A sum of squares for two coupled anharmonic coordinates

(a) A particle in two dimensions has H = −∇² + V with V = 4x⁴ − x³y/2 + y⁴/2 − 4xy² + 4y² (ħ²/2m = 1). E₀ is its lowest energy. Enclose E₀ between a sum of squares and a Gaussian.
(b) As in (a), with V = 4x⁴ − x³y + y⁴/2 − 4xy² + 4y².
(c) As in (a), with V = 4x⁴ − 2x³y + y⁴/2 − 4xy² + 4y².

Bounds are rounded outwards (lower ones down, upper ones up). Gaps and percentages come from the rounded numbers as printed.

(a) For any real vector field W, H = ΣAᵢ†Aᵢ + U with Aᵢ = ∂ᵢ + Wᵢ and U = V + div W − |W|². So E₀ ≥ min U.

W = (5x/4, 5y/4) has div W = 5/2 and |W|² = 25x²/16 + 25y²/16, so
  U = 4x⁴ − x³y/2 + y⁴/2 − 4xy² − 25x²/16 + 39y²/16 + 5/2
    = 4(x² − xy/16 − 5y²/16 − 25/128)² + (7/64)(−5xy/7 + y² − 13/56)² + (17/7)(xy − 14y/17 − 15/544)² + (6/17)(y − 5/32)² + 2387/1024
and E₀ ≥ 2387/1024 > 2.33.

Upper bound. Let ψ² be Gaussian with covariance C = [[α, κ], [κ, β]] and mean (x₀, y₀), so that its kinetic energy is tr C⁻¹/4. Here ⟨V⟩ = 4x₀⁴ + 24x₀²α + 12α² − x₀³y₀/2 − 3x₀²κ/2 − 3x₀y₀α/2 − 3ακ/2 + y₀⁴/2 + 3y₀²β + 3β²/2 − 4x₀y₀² − 4x₀β − 8y₀κ + 4y₀² + 4β. With α = 1/4, β = 1/4, κ = 1/200, x₀ = 1/8 and y₀ = 0, E₀ ≤ (2500/2499 + 2500/2499) + (865/1024 − 51/25600 + 3/32 − 1/8 + 1) < 3.82.

So 2.33 ≤ E₀ ≤ 3.82, a gap of 40% of the zero-point energy. Numerically (uncertified) E₀ ≈ 3.688. On the same scale the lower bound misses it by 37%, and the upper by 3.6%.

(b) W = (5x/4, 5y/4) has div W = 5/2 and |W|² = 25x²/16 + 25y²/16, so
  U = 4x⁴ − x³y + y⁴/2 − 4xy² − 25x²/16 + 39y²/16 + 5/2
    = 4(x² − xy/8 − 5y²/16 − 25/128)² + (7/64)(−10xy/7 + y² − 13/56)² + (31/14)(xy − 28y/31 − 15/248)² + (6/31)(y − 5/8)² + 289/128
and E₀ ≥ 289/128 > 2.25.

W = (4x/3 − y/6, −x/6 + 4y/3 + 1/6) has div W = 8/3 and |W|² = 65x²/36 − 8xy/9 + 65y²/36 − x/18 + 4y/9 + 1/36, so
  U = 4x⁴ − x³y + y⁴/2 − 4xy² − 65x²/36 + 8xy/9 + 79y²/36 + x/18 − 4y/9 + 95/36
    = 4(x² − xy/8 − 5y²/16 + y/32 − 269/1152)² + (7/64)(−10xy/7 + y² + 5y/14 − 107/168)² + (31/14)(xy − 7x/124 − 27y/31 + 167/2232)² + (55/992)(x − 46y/55 + 221/330)² + (3/220)(y + 19/36)² + 8071/3456
and E₀ ≥ 8071/3456 > 2.33.

W = (3x/2 − y²/2, 3y/2) has div W = 3 and |W|² = y⁴/4 − 3xy²/2 + 9x²/4 + 9y²/4, so
  U = 4x⁴ − x³y + y⁴/4 − 5xy²/2 − 9x²/4 + 7y²/4 + 3
    = 4(x² − xy/8 − y²/6 − y/24 − 31/96)² + (5/36)(−3xy/5 + y² − 3x/5 − y/5 − 1/20)² + (293/240)(xy + 28x/293 − 289y/293 + 1/1172)² + (319/1172)(x − 80y/319 − 5/319)² + (37/319)(y − 141/296)² + 6053/2368
and E₀ ≥ 6053/2368 > 2.55.

Upper bound. Here ⟨V⟩ = 4x₀⁴ + 24x₀²α + 12α² − x₀³y₀ − 3x₀²κ − 3x₀y₀α − 3ακ + y₀⁴/2 + 3y₀²β + 3β²/2 − 4x₀y₀² − 4x₀β − 8y₀κ + 4y₀² + 4β. With α = 1/4, β = 1/4, κ = 1/100, x₀ = 1/8 and y₀ = 0, E₀ ≤ (625/624 + 625/624) + (865/1024 − 51/6400 + 3/32 − 1/8 + 1) < 3.81.

So 2.55 ≤ E₀ ≤ 3.81, a gap of 34% of the zero-point energy. Numerically (uncertified) E₀ ≈ 3.684. On the same scale the lower bounds 2.25, 2.33 and 2.55 miss it by 39%, 37% and 31%, and the upper by 3.4%.

(c) W = (x, y) has div W = 2 and |W|² = x² + y², so
  U = 4x⁴ − 2x³y + y⁴/2 − 4xy² − x² + 3y² + 2
    = 4(x² − xy/4 − y²/4 − y/24 − 1/6)² + (1/4)(−xy + y² − 2x/3 − y/6)² + (3/2)(xy − 23y/18)² + (2/9)(x − 7y/8)² + (29/864)(y − 24/29)² + 487/261
and E₀ ≥ 487/261 > 1.86.

W = (5x/4 − y/4, 5y/4 − x/4) has div W = 5/2 and |W|² = 13x²/8 − 5xy/4 + 13y²/8, so
  U = 4x⁴ − 2x³y + y⁴/2 − 4xy² − 13x²/8 + 5xy/4 + 19y²/8 + 5/2
    = 4(x² − xy/4 − 3y²/10 + y/10 − 73/320)² + (7/50)(−15xy/7 + y² + 6y/7 − 69/112)² + (211/140)(xy − 56x/211 − 230y/211 − 421/3376)² + (99/1055)(x − 38y/99 − 421/792)² + (26/495)(y − 233/208)² + 8831/4160
and E₀ ≥ 8831/4160 > 2.12.

Upper bound. Here ⟨V⟩ = 4x₀⁴ + 24x₀²α + 12α² − 2x₀³y₀ − 6x₀²κ − 6x₀y₀α − 6ακ + y₀⁴/2 + 3y₀²β + 3β²/2 − 4x₀y₀² − 4x₀β − 8y₀κ + 4y₀² + 4β. With α = 1/4, β = 1/4, κ = 1/40, x₀ = 1/8 and y₀ = 0, E₀ ≤ (100/99 + 100/99) + (865/1024 − 51/1280 + 3/32 − 1/8 + 1) < 3.80.

So 2.12 ≤ E₀ ≤ 3.80, a gap of 46% of the zero-point energy. Numerically (uncertified) E₀ ≈ 3.667. On the same scale the lower bounds 1.86 and 2.12 miss it by 49% and 42%, and the upper by 3.6%.